How many s, p, d and f electrons does Mo¹⁷⁺ have?

Mo¹⁷⁺ (manganese-like molybdenum) has 25 electrons and a fixed nucleus, with H = Σᵢ(−½∇ᵢ² − 42/rᵢ) + W (continuum, nonrelativistic, atomic units), where W sums 1/rᵢⱼ over 300 pairs. Let n count the electrons with orbital angular momentum l. Bound ⟨n⟩ in an exact ground state, of energy E.

Bounds are rounded outwards (lower ones down, upper ones up). The gap and percentages come from the printed numbers.

The Hartree–Fock determinant [Ar] 3d⁷ ⁴F gives E ≤ −3842.8. So for any number t, a lower bound L on H + tn gives, in the ground state, t⟨n⟩ ≥ L − E ≥ L + 3842.8. Smearing the 25 electrons to Gaussians of width s lowers their repulsion, and their difference from a screening charge (charges q shaped like exp(−r²/a²)) has a positive Coulomb energy. Dropping that square gives Onsager's inequality W ≥ Σᵢu(rᵢ) − D, with u(r) = maxₛ[Σq erf(r/√(a² + s²))/r − 1/(√(2π)s)] and D = ΣΣqq′/√(π(a² + a′²)). That leaves independent electrons, whose lowest levels we add up. At t = 0, (q, a) = (1.6, 0.035), (5.7, 0.1), (8.8, 0.26), (8.9, 0.42) gives D ≤ 1063.35 (the unrounded sum of self-energies near 29.2, 130, 119, 75.2 and cross terms near 97.1, 60.6, 38.1, 203, 133, 179). At a few radii, with one term for each Gaussian and the smeared electron's self-energy last, adding the terms as rounded:

r | best s | u(r) | screened charge 42 − ru
0.02 | 0.025 | 39 + 62 + 38 + 24 − 16 = 147 | 39.1
0.05 | 0.034 | 27.3 + 56.6 + 37.4 + 23.7 − 11.7 = 133.3 | 35.3
0.1 | 0.050 | 15.7 + 45.3 + 35.8 + 23.3 − 8.0 = 112.1 | 30.8
0.2 | 0.084 | 8.0 + 27.6 + 30.8 + 21.8 − 4.7 = 83.5 | 25.3
0.5 | 0.19 | 3.20 + 11.39 + 17.11 + 15.57 − 2.10 = 45.17 | 19.4
1 | 0.43 | 1.60 + 5.69 + 8.76 + 8.73 − 0.93 = 23.85 | 18.2

Lower bounds on the filled levels of −½∇² − 42/r + u are 1s² −742.53, 2s² −121.78, 2p⁶ −114.69, 3s² −35.37, 3p⁶ −32.54, 3d⁷ −27.32, so E ≥ −2873.98 − 1063.35 ≥ −3937.4. That gap, 94.6 or 2.5% of the upper bound's size, gets divided by t, so t can't be small, while a large t distorts the atom.

The term tn shifts every level of one l by t, so t > 0 bounds the count from below and t < 0 from above. Each time the screening is refitted and the levels are refilled. An l that the determinant leaves empty is only lowered. The table has the best t of a round series, and, if that gives information, a smaller and a larger one.

l | t | L | count
s | 50 | −3721.2 | ≥ 2.4
s | 100 | −3526.3 | ≥ 3.1
s | 200 | −3316.6 | ≥ 2.6
s | −15 | −4033.1 | ≤ 12.7
s | −30 | −4176.5 | ≤ 11.2
s | −70 | −4853.7 | ≤ 14.5
p | 50 | −3566.8 | ≥ 5.5
p | 100 | −3266.7 | ≥ 5.7
p | 200 | −3180.1 | ≥ 3.3
p | −10 | −4057.4 | ≤ 21.5
p | −20 | −4210.2 | ≤ 18.4
p | −50 | −4810.0 | ≤ 19.4
d | 10 | −3867.5 | ≥ −2.5 (no information)
d | 20 | −3835.5 | ≥ 0.3
d | 50 | −3835.5 | ≥ 0.1
d | −10 | −4021.6 | ≤ 17.9
d | −20 | −4121.8 | ≤ 14.0
d | −50 | −4562.5 | ≤ 14.4
f | −10 | −3937.4 | ≤ 9.5
f | −20 | −3947.6 | ≤ 5.3
f | −50 | −4331.3 | ≤ 9.8

With the s levels lowered by 30, (q, a) = (1.9, 0.037), (6.7, 0.11), (10.8, 0.34), (5.4, 1.3) gives D ≤ 856.67 and, per electron, the lower bounds 1s² −783.59, 2s² −162.70, 2p⁶ −125.80, 3s² −72.53, 4s² −49.11, 5s² −40.52, 3p⁶ −39.90, 6s² −36.63, 3d −35.39, so H + tn ≥ −3319.75 − 856.67 ≥ −4176.5. Compared with t = 0, the filling has 2 more in 4s, 2 more in 5s and 2 more in 6s, with 6 fewer in 3d. Hence the s count is ≤ (−4176.5 + 3842.8)/(−30) ≤ 11.2.

With the d levels raised by 20, (q, a) = (1.7, 0.035), (6, 0.1), (7.8, 0.27), (9.5, 0.69) gives D ≤ 897.11 and, per electron, the lower bounds 1s² −751.12, 2s² −130.97, 2p⁶ −123.99, 3s² −40.90, 3p⁶ −38.26, 4s² −17.75, 4p⁵ −16.67, so H + tn ≥ −2938.33 − 897.11 ≥ −3835.5. Compared with t = 0, the filling has 2 more in 4s and 5 more in 4p, with 7 fewer in 3d. Hence the d count is ≥ (−3835.5 + 3842.8)/20 ≥ 0.3.

With the f levels lowered by 20, (q, a) = (1.6, 0.035), (6, 0.1), (9.1, 0.29), (8.2, 0.63) gives D ≤ 920.53 and, per electron, the lower bounds 1s² −751.20, 2s² −129.68, 2p⁶ −122.84, 3s² −39.66, 3p⁶ −37.01, 3d⁷ −32.40, so H + tn ≥ −3026.98 − 920.53 ≥ −3947.6. The filling is that of t = 0. Hence the f count is ≤ (−3947.6 + 3842.8)/(−20) ≤ 5.3.

Taking the best rows, and that each count lies between 0 and 25:

l | determinant | certified
s | 2 + 2 + 2 | 3.1 to 11.2
p | 6 + 6 | 5.7 to 18.4
d | 7 | 0.3 to 14.0
f | 0 | 0.0 to 5.3

The lower bounds account for 9.1 of the 25 electrons, or 36%. The table shows a positive mean count for s, p and d, and leaves that open for f.